Ground-state energy of soft matter on a line with the soft-core repulsion 1/(1 + (r/1.35)⁶)

Identical classical particles lie on a line at mean density 1, with the pair energy v(r) = 1/(1 + (r/1.35)⁶). They may coincide. Bound e₀, the infimum of the energy per particle e over all periodic configurations, with any cell and any number of particles in it.

Bounds are rounded outwards (lower ones down, upper ones up). Unless stated otherwise, gaps come from the printed bounds, and shares of the gap are rounded so that they add up.

Poisson summation gives, for any smooth and rapidly falling radial h,
e = [ĥ(0) − h(0)]/2 + ½ Σ n (v − h)(r) + ½ Σ m ĥ(k),
where n is the mean number of partners at distance r, m ≥ 0 is the Bragg intensity at |k| > 0 (1 for each reciprocal vector of a lattice), and transforms use exp(−2πik·x). The first term is Cohn and Kumar's bound if h ≤ v and ĥ ≥ 0. Numerically v̂(0) = 2.827, and v̂ dips to −0.28 at k = 0.51, so h = v isn't allowed. The evenly spaced crystal has its first Bragg shell at 1.000, and putting that at the dip would take (1.000/0.51) = 2.0 particles per site.

The best trial crystal from a wider scan, and four of its rivals, with each pair on a site costing v(0) = 1. Both v and e use the unrounded r, and e covers all shells, with the tail bounded.
crystal | per site | first three r (n) on other sites | v(r) | e, at most
evenly spaced | 2 | 2 (4), 4 (4), 6 (4) | 0.0864, 0.00148, 0.000130 | 0.67611
evenly spaced | 1 | 1 (2), 2 (2), 3 (2) | 0.858, 0.0864, 0.00824 | 0.955
evenly spaced | 3 | 3 (6), 6 (6), 9 (6) | 0.00824, 0.000130, 1.14×10⁻⁵ | 1.026
evenly spaced | 4 | 4 (8), 8 (8), 12 (8) | 0.00148, 2.31×10⁻⁵, 2.03×10⁻⁶ | 1.507
evenly spaced | 5 | 5 (10), 10 (10), 15 (10) | 0.000387, 6.05×10⁻⁶, 5.31×10⁻⁷ | 2.01

A certificate of degree 3. With x = 0.25πr² and y = πk²/0.25, the transform takes x, x², x³ times e⁻ˣ to 0.5 − y, 0.75 − 3y + y², 1.875 − 11.25y + 7.5y² − y³ times 0.25^(−1/2) e⁻ʸ. So
h = (0.9997 + 0.2966x + 0.09951x² − 0.03078x³) e⁻ˣ has
ĥ = 0.25^(−1/2) (1.16492 − 0.248855y − 0.13134y² + 0.03078y³) e⁻ʸ.
Interval arithmetic proves h ≤ v and ĥ ≥ 0. It's nearly tight at r = 0 (v = 1.000, h = 0.9997), r = 1.89 (v = 0.1172, h = 0.1170) and k = 0.53 (ĥ = 0.00022). With ĥ(0) = 2.3298 it gives e₀ ≥ 0.665.

Higher degrees, verified in the same way, with the best of five widths. Gaps are relative to the upper bound. The shells (uncertified) are the first with a weight over 0.001 in the relaxed optimum, the cheapest n, m ≥ 0 that obey Poisson's formula to that degree. No configuration need have them.
degree | x/πr² | r (n) | k (m) | lower bound | gap | seconds (for that width)
3 | 0.25 | 0 (0.89), 1.893 (3.83) | 0.531 (2.03) | 0.6657 | 1.5% | 0.03
7 | 0.12 | 0 (0.9), 1.902 (3.8), 3.805 (3.81) | 0.526 (2) | 0.67074 | 0.79% | 0.08
15 | 0.12 | 0 (0.9), 1.903 (3.81), 3.805 (3.81) | 0.525 (2), 1.051 (1.98) | 0.67080 | 0.79% | 0.2
27 | 0.2 | 0 (0.9), 1.903 (3.81), 3.805 (3.8) | 0.526 (2), 0.54 (0.0028) | 0.67081 | 0.78% | 0.3
Degree 41 gave no better verified bound. So 0.67081 ≤ e₀ ≤ 0.67611.

The gap, from unrounded values, shell by shell in the best trial state:
shell | n or m | share of gap
r = 0 | 1 | under 0.1%
r = 2 | 4 | 5.4%
r = 4 | 4 | 0.2%
k = 0.5 | 2 | 9.4%
k = 1 | 2 | 31.8%
k = 1.5 | 2 | 4.0%
Farther shells supply 49.2%.

The last h also proves e₀ ≥ 1.17081ρ − 0.5 at every density ρ. If no two particles are closer than r₀, h ≤ v is only needed beyond it, and degree 41 gives e ≥ 0.67186 for r₀ = 0.05, e ≥ 0.67492 for r₀ = 0.1 and e ≥ 0.6871 for r₀ = 0.2. So no configuration that keeps all particles 0.2 apart can reach e₀.

The relaxed optimum ignores that particles are indivisible. Its shells, unrounded, give the count X in a random interval of length 1.9 the variance 0.005, but an integer with that mean has at least 0.09. Averaging (X − 1)(X − 2) ≥ 0 gives Yamada's condition Σ n γ(r) ≥ 1.8, where γ is the overlap of two such windows, which ends at r = 1.9. So h + λγ ≤ v adds 0.9λ to the bound. With λ ≈ 0.045 and a new h of degree 27, 0.67177 ≤ e₀ ≤ 0.67611, which closes 18% of the gap. The first shells move to r (n) = 0 (0.91), 1.856 (1.47), 1.953 (2.37), 3.831 (3.81).